Ground-state energy of a 1:2 mixture of point ions with Z = 1 and 26 in 3 dimensions

Classical point ions of the species P and Q, with charges Z = 1 and 26, fill space in the proportions 1:2. The pair energy is Z_i Z_j/r. A rigid background of charge density −1 neutralizes them, so a formula unit takes the volume 53. Bound E₀, the infimum of the energy per formula unit PQ₂ over all periodic arrangements, with any cell.

Bounds are rounded outwards (lower ones down, upper ones up). Gaps and other differences come from the printed bounds.

Spread each charge over a ball of radius a. That can only lower the repulsions, and the smeared system's field energy is nonnegative. Undoing the self-energy and the change in the background's attraction leaves −3Z²/(5a) − 2πZa²/5 per particle (Onsager, Lieb and Narnhofer). With one radius for all, the best volume is ΣZ²/ΣZ = 1353/53, so a = 1.827 and E₀ ≥ −666.65 (bounds use the unrounded a). It's better to let each cover just the background that it neutralizes, which gives −0.9Z²/a:
species | a | bound per particle | number
P | 0.62035 | −1.451 | 1
Q | 1.8378 | −331.051 | 2
The sum is E₀ ≥ −663.56.

Neutral crystals can coexist as thick slabs, and their energies add. The table gives Ewald energies per particle. It has the pure crystals and the best compounds tried (overall or for this composition), whose free parameters are tuned within a range.
formula | structure type | if unmixed | change | value, at most
P | bcc | – | – | −1.4442
Q | bcc | – | – | −329.5531
PQ | rock salt | −165.4987 | −0.42 | −165.9220
PQ | NiAs (c/a = 1.63) | −165.4987 | −0.42 | −165.9216
PQ₂ | MoSi₂ (c/a = 3.6) | −220.1835 | 1.7 | −218.5005
PQ₂ | fluorite | −220.1835 | 3.3 | −216.9038
PQ₂ | AlB₂ (c/a = 0.66) | −220.1835 | 12 | −207.8478
P₃Q | BiF₃ | −83.4714 | −0.048 | −83.5189
P₃Q | Cr₃Si | −83.4714 | −0.027 | −83.4987
The lowest combination with the right composition is Q + PQ, with E ≤ −661.39. Here PQ is Fm-3m with a = 4.762, P at (0, 0, 0), Q at (1/2, 1/2, 1/2). This state is 2.17 above the better smearing bound. Overlaps account (from unrounded values) for under 0.1% (P–Q) and 30.0% (Q–Q), and field energy for the rest.

More generally, replace each pair energy by a smooth h_ij(r) that is no larger. If the matrix of Fourier transforms ĥ_ij(k) is positive semidefinite, the sum of h over all pairs and self-pairs is a sum of squares over k, so keeping k = 0 alone gives E₀ ≥ [Σ n_i n_j ∫(h_ij − v_ij)/53 − Σ n_i h_ii(0)]/2, where n = 1, 2 and v_ij is the true pair energy. A semidefinite program takes h_ij as a Gaussian-smoothed pair energy plus a polynomial in r² times a Gaussian, and interval arithmetic verifies it. Its dual is the relaxed optimum, a set of neighbour shells (uncertified, and counted only above 0.02 neighbours) that no crystal need have. The uniform balls aren't among these functions, which is why a low degree can do worse. The table has the nearest shell of each kind of pair. Gaps are relative to the size of the upper bound.
method | P around P | Q around P | Q around Q | lower bound | gap | seconds (per Gaussian width)
one radius | – | – | – | −666.65 | 0.80% | –
own radii | – | – | – | −663.56 | 0.33% | –
degree 3 | 5.69 at 1.69 | 7.93 at 2.60 | 14.9 at 3.46 | −665.17 | 0.57% | 0.2
degree 7 | 2.43 at 1.19 | 5.4 at 2.37 | 13.4 at 3.40 | −662.81 | 0.21% | 0.3
degree 15 | 0.36 at 1.13 | 5.41 at 2.32 | 13.2 at 3.40 | −662.57 | 0.18% | 0.8
degree 25 | 0.31 at 1.13 | 5.4 at 2.32 | 13.2 at 3.39 | −662.56 | 0.18% | 1.9
So −662.56 ≤ E₀ ≤ −661.39. For comparison, Q has 8 Q around Q at 3.23; PQ has 12 P around P at 3.37, 6 Q around P at 2.38 and 12 Q around Q at 3.37.

Do the species mix? For one species with Z = 1 at density 1, the same method proves an energy ε of at least −1.44811 per particle. By scaling, a fully separated state, whatever its crystals, has E ≥ Σ n Z^(5/3) ε ≥ −662.33, and the pure crystals above give E ≤ −660.55. No trial state here is below −662.33, so the bounds only show that mixing saves at most 2.01 per formula unit.